Raising a lower bound with cutting planes, one fixed square at a time: one C–N σ bond and two unpaired electrons of triplet cyanonitrene with its C–N3 bond stretched to 2.45 Å

Triplet cyanonitrene (CN₂, SMILES N#C[N], with its heavy atoms numbered from the left), with its C–N3 bond stretched from 1.21 to 2.45 Å. It lies along z. We keep 4 electrons in 4 localized ROHF/6-31G orbitals of the triplet, and freeze the other 16. Filled in the mean field: 1 = σ(C–N3). Half filled: 2 = px(N3), 3 = py(N3). Empty: 4 = σ*(C–N3).

Let a_p and b_p remove an up and a down electron from orbital p, and E_pq = a_p†a_q + b_p†b_q. Then H = Σ h_pq E_pq + ½ Σ (pq|rs) (E_pq E_rs − δ_qr E_ps) is defined by these rounded integrals, with h_pq = h_qp and (pq|rs) = (qp|rs) = (rs|pq). Any others are set to zero. That can drop small repulsion integrals, apart from their mean field, which we add to h. With that and the rounding, this H is only a model of the active space. Energies are in millihartree.
h11 = −1750, h22 = −2032, h33 = −2032, h44 = −1833, h14 = 245
(11|11) = 497, (11|22) = 354, (11|33) = 354, (11|44) = 441, (22|22) = 742, (22|33) = 666, (22|44) = 540, (33|33) = 742, (33|44) = 540, (44|44) = 545
(12|12) = 10, (13|13) = 10, (14|14) = 159, (23|23) = 38, (24|24) = 27, (34|34) = 27
(11|14) = 75, (22|14) = −168, (33|14) = −168, (44|14) = −72
(12|24) = −16, (13|34) = −16

E₀ is the lowest energy of this finite-basis H for N↑ = 3 up and N↓ = 1 down electrons. Write u_p = a_p†a_p and d_p = b_p†b_p for the occupations. ⟨H⟩ is linear in the moments, the expectation values of normal-ordered products, which make up the reduced density matrices (RDMs). As H is real, we can take the state to be real, so that a product and its adjoint have the same moment. Minimizing ⟨H⟩ over all values of the moments that meet a chosen set of necessary conditions is a semidefinite program, and gives a lower bound (the variational 2-RDM method, or bootstrap).

The N-representability conditions that we impose are:
- Sum rules: ⟨(N↑ − 3)X⟩ = ⟨(N↓ − 1)X⟩ = 0, where X is 1, a_p†a_q or b_p†b_q.
- Box bounds: a product of occupations has a moment between 0 and 1, and any other moment is within ±0.5.
- ⟨A†A⟩ ≥ 0 for each single operator A that is a product of one or two creators or annihilators.
- The square O†O has ⟨O†O⟩ ≥ 0 for every real combination O of the operators in a chosen basis, so that their moment matrix ⟨A†B⟩ is positive semidefinite. It has a block for each way of changing N↑ and N↓: a†a (with b†b and 1), a†b, b†a, aa, ba, bb, a†a†, a†b†, b†b†, a, b, a† and b†. Complete blocks give the P (pair), Q (hole pair) and G (particle–hole) conditions.

This H is small enough to diagonalize, so we do that first. To make a trial state, we take the main kets of the exact lowest state, and optimize and round their amplitudes. This trial state, which we don't normalize, gives an upper bound. In its kets, pq creates the singlet pair a_p†b_q† + a_q†b_p†, pp creates a_p†b_p†, and a lone p creates a_p†.
ψ = 50|11 2 3⟩ − 16|44 2 3⟩ − 7|12 3 4⟩ + 7|13 2 4⟩
Its energy is U ≈ −5101.797, and its correlation energy, counted from its first ket, is 59. The orbitals hold 1.74, 1.00, 1.00 and 0.26 electrons. By the gap we mean U minus the lower bound, and by a gain or loss a rise or fall of the lower bound. We also solve with complete blocks beforehand, and use that bound and E₀ to judge our progress and decide when to stop.

We start with the operators that come nearest to annihilating ψ, those whose ⟨A†A⟩ in ψ is under 0.7 times its average over all states with this number and spin:
Block a†a: all but the constant, u1, u2, u3, a4†a1, a4†a2, a4†a3, d1, b2†b1, b3†b1 and b4†b1
Block a†b: all but a1†b1, a1†b4 and a4†b1
Block b†a: b1†a1, b1†a2, b1†a3, b1†a4, b2†a4, b3†a4, b4†a4
Block aa: a4a1, a4a2, a4a3
Block ba: all but b1a1, b1a2 and b1a3
Block a†b†: all but a1†b2†, a1†b3†, a4†b2†, a4†b3† and a4†b4†
Block b†b†: b1†b2†, b1†b3†, b1†b4†
Block a: a4
Block b: all but b1
Block a†: all but a4†
Block b†: b1†
The bound is then −5266.0.

Instead of enlarging the basis, we now add cutting planes: single conditions ⟨O†O⟩ ≥ 0, in which O has up to 4 terms with fixed coefficients. The most violated cut on a few operators is the lowest eigenvector of their moment matrix at the minimizer. We also try 1 − θ times that matrix plus θ times the trial state's, which favours an O that nearly annihilates ψ. The eigenvectors are scaled and rounded to integers.

If the square averages to −v at the minimizer and to s in ψ, then moving the minimizer a fraction v/(v + s) of the way to ψ satisfies the cut. So its gain has the ceiling gap × v/(v + s). At each step we search all the operators, in the basis or not, for small sets that give a violated cut, and shortlist up to ten by cheap estimates that use ψ. We make their cuts for θ = 0, 0.5, 0.8 and 0.95, and discard any that the minimizer satisfies. We try the rest by solving again, and keep the best. Those that we show or work through are picked afterwards: the winner, and a random sample that favours cuts from the same set. Choices are made before rounding, and ties or very near ties are broken arbitrarily. Gains, losses and computed bounds follow from the rounded gaps, so a very small gain or loss shows as zero. Moments, matrix entries, weights and other diagnostics are each rounded from unrounded values, so they can disagree in the last digits, or show as zero when small. Numbers are computed in floating point unless they are called proved. Proved bounds are rounded outwards, and the windows between them come from the printed numbers, as do percentages. By the minimizer we mean the optimal moments, taken near their analytic centre if they aren't unique.

The dual solution is a certificate: it writes ⟨H⟩ as the bound plus nonnegative terms, such as weighted squares. A term's slack is its value in ψ, so the slacks add up to the gap and show where the bound, or ψ, falls short. In a tight certificate, an operator's square can therefore have a large weight only if the operator nearly annihilates ψ. A certificate's split into squares isn't unique, so squares that we quote in different places can come from different splits.

Step 1. The gap is 164.2. We try 20 cuts, and show 5.
Terms with most slack, taking at most one from each block: 318(0.5 + ⟨a1†b1†b4a4⟩) has 76; the square of a1†b4 with weight 214 has 18.
The minimizer has ⟨d1a1†a4⟩ = −0.5 (−0.23 in ψ; coefficient 150 in ⟨H⟩, counting every term with this moment) and ⟨a1†b1†b4a4⟩ = −0.5 (−0.26 in ψ; coefficient 318 in ⟨H⟩). For A = b1a4, B = b4a4 and C = b1a1,
⟨A†A⟩ = ⟨u4d1⟩ = 0
⟨A†B⟩ = ⟨u4b1†b4⟩ = 0, ⟨B†B⟩ = ⟨u4d4⟩ = 0
⟨A†C⟩ = ⟨d1a1†a4⟩ = −0.5, ⟨B†C⟩ = ⟨a1†b1†b4a4⟩ = −0.5, ⟨C†C⟩ = ⟨u1d1⟩ = 1
In ψ, these entries are 0.0643; 0.07344, 0.0839; −0.2295, −0.2623, 0.8197.
θ | O | ⟨O†O⟩ | in ψ | ceiling | gain
0 | 3A + 3B + 2C | −8.0 | 0.03 | 164 | 21.3
0.95 | 5A + 5B + 3C | −21 | 0 | 164 | 22.4
0 | a1†b4 − a2†b2 − a4†b1 + a4†b4 | −2.0 | 0.24 | 147 | 32.0
0.5 | 3 a1†b4 − a4†b1 | −2.0 | <0.01 | 164 | 106.0
0.5 | 3 b4a4 + b1a1 | −2.0 | <0.01 | 164 | 44.5
We keep the square of 3 a1†b4 − a4†b1. To see why a1†b4 and a4†b1 go together, note that a1†b4|44 2 3⟩ = −a4†b1|11 2 3⟩. These kets have amplitudes −16 and 50 in ψ, so they cancel in a1†b4 − 0.32 a4†b1. Its square averages to 0 in ψ, against 0.084 for a1†b4 alone.

Step 2. The gap is 58.2. We try 33 cuts, and show 6.
Slack in each block or other part of the certificate, leaving out any that rounds to zero: box bounds 48, single operators 3, a†a 4, a†b 1, ba 1, a†b† 1.
The minimizer has ⟨a2†b1†b2a4⟩ = 0.5 (0.11 in ψ; coefficient −32 in ⟨H⟩) and ⟨a3†b1†b3a4⟩ = 0.5 (0.11 in ψ; coefficient −32 in ⟨H⟩). For A = a1†b1, B = a2†b2, C = a3†b3 and D = a4†b1,
⟨A†A⟩ = ⟨d1⟩ − ⟨u1d1⟩ = 0
⟨A†B⟩ = −⟨a1†b2†b1a2⟩ = 0, ⟨B†B⟩ = ⟨d2⟩ − ⟨u2d2⟩ = 0
⟨A†C⟩ = −⟨a1†b3†b1a3⟩ = 0, ⟨B†C⟩ = −⟨a2†b3†b2a3⟩ = 0, ⟨C†C⟩ = ⟨d3⟩ − ⟨u3d3⟩ = 0
⟨A†D⟩ = −⟨d1a1†a4⟩ = 0.5, ⟨B†D⟩ = −⟨a2†b1†b2a4⟩ = −0.5, ⟨C†D⟩ = −⟨a3†b1†b3a4⟩ = −0.5, ⟨D†D⟩ = ⟨d1⟩ − ⟨u4d1⟩ = 1
In ψ, these entries are 0.064; −0.032, 0.02; −0.03, 0.016, 0.02; 0.23, −0.115, −0.115, 0.82.
θ | O | ⟨O†O⟩ | in ψ | ceiling | gain
0 | A − B − C − D | −2.0 | 0.16 | 54 | 32.0
0.8 | 3A − 3B − 3C − 2D | −14 | 0.1 | 58 | 37.3
0.95 | 4A − 3B − 3C − 2D | −16 | <0.1 | 58 | 32.0
0 | 3 b1†a4 + b2†a2 + b3†a3 | −4.0 | 1.7 | 41 | 21.3
0.5 | 2 b4a2 + 2 b2a4 − b1a2 | −3.0 | 0.53 | 49 | 24.0
0.8 | 3 a3†b1† + a1†b3† − a4†b3† | −3.0 | 0.16 | 55 | 16.0
We keep the square of 3 a1†b1 − 3 a2†b2 − 3 a3†b3 − 2 a4†b1. The operator a4†b1 − 3.2 a1†b1 puts an electron into the combination of orbitals φ4 − 3.2φ1 (where φ_p is orbital p), which already holds 0.92 up electrons. So its square averages to only 0.0089 in ψ, against 0.82 for a4†b1 alone.

Step 3. The gap is 20.87. We try 24 cuts, and show 8.
Slack by part: box bounds 14.6, single operators 2.1, a†a 2.2, a†b 0.4, cuts 0.3, b†a 0.2, aa 0.1, ba 0.3, a†b† 0.3, b†b† 0.1, a 0.1, b 0.1, a† 0.1.
The minimizer has ⟨b1†b4⟩ = 0.5 (0.07 in ψ; coefficient 490 in ⟨H⟩). For A = a4†b4 and B = a4†b1,
⟨A†A⟩ = ⟨d4⟩ − ⟨u4d4⟩ = 0
⟨A†B⟩ = ⟨b1†b4⟩ − ⟨u4b1†b4⟩ = 0.5, ⟨B†B⟩ = ⟨d1⟩ − ⟨u4d1⟩ = 1
In ψ, these entries are 0; 0, 0.82.
θ | O | ⟨O†O⟩ | in ψ | ceiling | gain
0 | 2A − B | −1.0 | 0.82 | 11.5 | 8.00
0.5 | 3A − B | −2.0 | 0.82 | 14.8 | 10.67
0.8 | 7A − B | −6.0 | 0.82 | 18.4 | 13.71
0.95 | 24A − B | −23 | 0.8 | 20.2 | 5.64
0.5 | 3 b1†b4 − u2 | −2.0 | 1.3 | 12.6 | 10.67
0.8 | 7 b4a1 − b1a1 | −6.0 | 0.82 | 18.4 | 13.71
0.5 | 3 b4a2 − b1a2 | −2.0 | 1.2 | 13.0 | 10.67
0 | 2 a4†b1† + a4†b4† | −1.0 | 0.82 | 11.5 | 8.00
We keep the square of 7 a4†b4 − a4†b1.

Step 4. The gap is 7.16. We try 22 cuts, and show 8.
Slack by part: box bounds 0.5, single operators 1.1, a†a 1.9, a†b 0.8, cuts 2.2, b†a 0.1, aa 0.1, ba 0.2, a†b† 0.2, a† 0.1.
Terms with most slack: the square of a4†b4 − 0.14 a4†b1 with weight 112 has 1.9; the square of a4†b4 − 0.52 a2†b2 − 0.52 a3†b3 with weight 48 has 0.8.
The minimizer has ⟨u4d4⟩ = 0 (0.08 in ψ). For A = b4a4, B = b4a1 and C = b1a1,
⟨A†A⟩ = ⟨u4d4⟩ = 0
⟨A†B⟩ = ⟨d4a1†a4⟩ = 0, ⟨B†B⟩ = ⟨u1d4⟩ = 0
⟨A†C⟩ = ⟨a1†b1†b4a4⟩ = −0.167, ⟨B†C⟩ = ⟨u1b1†b4⟩ = 0.071, ⟨C†C⟩ = ⟨u1d1⟩ = 1
In ψ, these entries are 0.08393; 0, 0; −0.2623, 0, 0.82.
θ | O | ⟨O†O⟩ | in ψ | ceiling | gain
0 | 5A − 2B + C | −1.0 | 0.30 | 5.5 | 2.92
0.5 | 4A − 3B + C | −0.76 | 0.064 | 6.6 | 3.07
0.8 | 7A − 6B + 2C | −2.4 | 0.05 | 7.0 | 3.18
0.95 | 13A − 12B + 4C | −8.2 | 0.02 | 7.1 | 2.73
0 | 5 a1†b4 − a4†b1 | −0.67 | 0.30 | 4.9 | 1.94
0 | 5 b4a4 + b1a1 | −0.67 | 0.30 | 4.9 | 1.94
0.8 | 7 a1†b1† + 6 a4†b1† + 2 a4†b4† | −2.4 | 0.05 | 7.0 | 3.18
0 | 5 a1†b1† + a4†b4† | −0.67 | 0.30 | 4.9 | 1.94
We keep the square of 7 b4a4 − 6 b4a1 + 2 b1a1. Note that b4a4|44 2 3⟩ = b1a1|11 2 3⟩. These kets have amplitudes −16 and 50 in ψ, so they cancel in b4a4 + 0.32 b1a1. Its square averages to 0 in ψ, against 0.084 for b4a4 alone.

Step 5. The gap is 3.98. We try 20 cuts, and show 6.
Slack by part: box bounds 0.03, single operators 0.06, a†a 0.40, a†b 0.68, cuts 0.35, b†a 0.01, ba 1.17, a†b† 1.28.
Terms with most slack: the square of a4†b1† + 0.68 a1†b4† − 0.25 a2†b2† − 0.25 a3†b3† + … with weight 95 has 1.3; the square of b4a1 + 0.37 b4a4 + 0.19 b1a4 − 0.12 b2a2 + … with weight 44 has 1.1; the square of a4†b4 − 0.43 a2†b2 − 0.43 a3†b3 with weight 57 has 0.7.
The minimizer has ⟨d4⟩ = 0 (0.08 in ψ). For A = a1†b4 and B = a4†b1,
⟨A†A⟩ = ⟨d4⟩ − ⟨u1d4⟩ = 0
⟨A†B⟩ = −⟨a1†b1†b4a4⟩ = 0.1667, ⟨B†B⟩ = ⟨d1⟩ − ⟨u4d1⟩ = 1
In ψ, these entries are 0.083934; 0.2623, 0.8197.
θ | O | ⟨O†O⟩ | in ψ | ceiling | gain
0 | 5A − B | −0.67 | 0.30 | 2.75 | 0.23
0.5 | 4A − B | −0.33 | 0.064 | 3.3 | 0.70
0.8 | 7A − 2B | −0.67 | 0.047 | 3.7 | 1.05
0.95 | 13A − 4B | −1.3 | 0.02 | 3.9 | 1.26
0.95 | 13 b1†b4 + 4 a4†a1 | −1.3 | 0.02 | 3.9 | 0.04
0.5 | 4 b4a4 + b1a1 | −0.33 | 0.064 | 3.3 | 0.70
We keep the square of 13 a1†b4 − 4 a4†b1.

With 5 cuts, the bound is −5104.514 and the gap is 2.717. We stop here, because our limited search finds no candidate that gains much, though a wider one might. These are the cuts' weights in the final certificate, and what each is now worth:
step | gain when added | weight now | loss if removed now
1 | 106.0 | 3.6 | 0.61
2 | 37.3 | 2.7 | 35.4
3 | 13.71 | 1.7 | 1.06
4 | 3.18 | 0.32 | 1.64
5 | 1.26 | 2.8 | 1.26
Putting the cuts' terms into the basis instead (4 more operators), so that the solver can choose the coefficients, leaves a gap of 0.396.

For comparison, we can always take the most violated cut that we find, with θ = 0. That gives these cuts and gaps: a1†b4 − a2†b2 − a4†b1 + a4†b4 → 132.2; a1†b1 + a1†b4 − a3†b3 − a4†b1 → 100.2; 2 a1†a4 + b4†b1 → 80.9; 2 a1†b4 − a4†b1 → 36.7; 2 a1†b4 − 2 a2†b2 − 2 a3†b3 − a4†b1 → 36.7. After as many cuts, the search above had 2.717.

Completing every block, which gives all of P, Q and G, would leave a gap of 0.396. Adding the T1 and T2 conditions as well, ⟨O†O + OO†⟩ ≥ 0 for every cubic O, would leave 0.396.

The sum-of-squares certificate for the conditions that we chose, rounded to rational numbers and verified in exact arithmetic, proves E₀ ≥ −5104.514.

With the trial state, we have proved −5104.514 ≤ E₀ ≤ −5101.796, a window of 2.718, or 4.6% of ψ's correlation energy. Our earlier diagonalization gave E₀ ≈ −5102.193, so the lower bound is off by 2.321 and the upper by 0.397.